A waveguide of width 4 with two bulges

x | 0 | 6 | 8 | 12 | 16 | 20 | 22 | 25 | 27
ceiling | 4 | 3 | 5 | 5 | 3 | 0 | 3 | 5 | 4
floor | 0 | 0 | −1 | −2 | −1 | −2 | −1 | 0 | 0

Two hard walls run straight between these heights, and level beyond them. Bound the eigenvalues λₙ of −∇² below the continuum.

Bounds are rounded outwards (lower ones down, upper ones up), and all levels with the potential V are rounded down. Gaps and percentages come from the printed numbers, and those over 300% keep two significant digits.

The continuum's edge is π²/16 = 0.6168503. A cross-section of width w costs at least V = π²/w², so the lowest level of −f″ + Vf is a lower bound. Trial states f(x) times the local transverse ground state instead see W = V + (π²(a² + ab + b²)/3 + (a − b)²/4)/w², where a and b are the floor's and ceiling's slopes. So every level of −f″ + Wf is an upper bound (Born–Huang).

x | w | a, b | Ww²
0 to 6 | 4 to 3 | 0, −1/6 | 109π²/108 + 1/144 = 9.968
6 to 8 | 3 to 6 | −1/2, 1 | 5π²/4 + 9/16 = 12.90
8 to 12 | 6 to 7 | −1/4, 0 | 49π²/48 + 1/64 = 10.09
12 to 16 | 7 to 4 | 1/4, −1/2 | 17π²/16 + 9/64 = 10.63
16 to 20 | 4 to 2 | −1/4, −3/4 | 61π²/48 + 1/16 = 12.61
20 to 22 | 2 to 4 | 1/2, 3/2 | 25π²/12 + 1/4 = 20.81
22 to 25 | 4 to 5 | 1/3, 2/3 | 34π²/27 + 1/36 = 12.46
25 to 27 | 5 to 4 | 0, −1/2 | 13π²/12 + 1/16 = 10.75

At the energy edge − κ², the solution that decays on the left starts with f′/f = κ. By Sturm, a level lies lower exactly if f has a node or ends with f′/f < −κ. In unit steps, integrate with each step's least V at κ = 0.56, and with its largest W at κ = 0.49. The integration carries unrounded values.

to x | w there | least V | f′/f | largest W | f′/f
1 | 23/6 | 0.617 | 0.560 | 0.678 | 0.529
2 | 11/3 | 0.672 | 0.593 | 0.741 | 0.580
3 | 7/2 | 0.734 | 0.639 | 0.814 | 0.639
4 | 10/3 | 0.806 | 0.691 | 0.897 | 0.701
5 | 19/6 | 0.888 | 0.748 | 0.994 | 0.767
6 | 3 | 0.984 | 0.810 | 1.108 | 0.838
7 | 9/2 | 0.487 | 0.558 | 1.433 | 1.001
8 | 6 | 0.274 | 0.338 | 0.637 | 0.646
9 | 25/4 | 0.253 | 0.213 | 0.280 | 0.327
10 | 13/2 | 0.234 | 0.116 | 0.258 | 0.152
11 | 27/4 | 0.217 | 0.024 | 0.239 | 0.007
12 | 7 | 0.201 | −0.079 | 0.221 | −0.156
13 | 25/4 | 0.201 | −0.201 | 0.272 | −0.316
14 | 11/2 | 0.253 | −0.317 | 0.351 | −0.501
15 | 19/4 | 0.326 | −0.430 | 0.471 | −0.797
16 | 4 | 0.437 | −0.512 | 0.664 | −1.973
17 | 7/2 | 0.617 | −0.426 | 1.029 | node
18 | 3 | 0.806 | 0.010 | 1.401 | –
19 | 5/2 | 1.097 | 0.639 | 2.017 | –
20 | 2 | 1.579 | 1.066 | 3.151 | –
21 | 3 | 1.097 | 0.918 | 5.203 | –
22 | 4 | 0.617 | 0.656 | 2.312 | –
23 | 13/3 | 0.526 | 0.536 | 0.779 | –
24 | 14/3 | 0.453 | 0.449 | 0.663 | –
25 | 5 | 0.395 | 0.375 | 0.572 | –
26 | 9/2 | 0.395 | 0.340 | 0.531 | –
27 | 4 | 0.487 | 0.389 | 0.672 | –

The first ends above −0.56 with no node, so no level is below 0.3032. The second has a node, so λ₁ ≤ 0.3768. These and finer steps give these levels, where with V only the first is a bound:

step | levels with V | with W
1 | 0.3046, 0.5327, 0.5473 | 0.3736
1/4 | 0.3205, 0.5703, 0.5723 | 0.3502
1/32 | 0.3257, 0.5796, 0.5829 | 0.3444

Cutting off a lead 1.5 widths down with a Robin wall of coefficient κ leaves a tail that costs at least its threshold minus κ². So λₙ is at least the smaller of that and the cut region's n-th level, which finite elements bound by Lehmann–Goerisch. The same functions, with tails that decay at the rate κ, give upper bounds. Binding is the edge minus the upper bound.

n | κ | lower | upper | binding/edge | gap/binding
1 | 0.5256 | 0.340465 | 0.340466 | 44.8% | 0.00036%
2 | 0.06121 | 0.6130997 | 0.6131017 | 0.61% | 0.053%
3 | 0.01527 | 0.6166134 | 0.6166158 | 0.038% | 1.0%

Neumann cuts at x = 0 and 27 leave level 4 at or above 0.7812, so exactly three levels lie below the edge. Of the binding energies of the first two, in steps of 1/32, V gives 105% and 990%, and W gives 99% and nothing.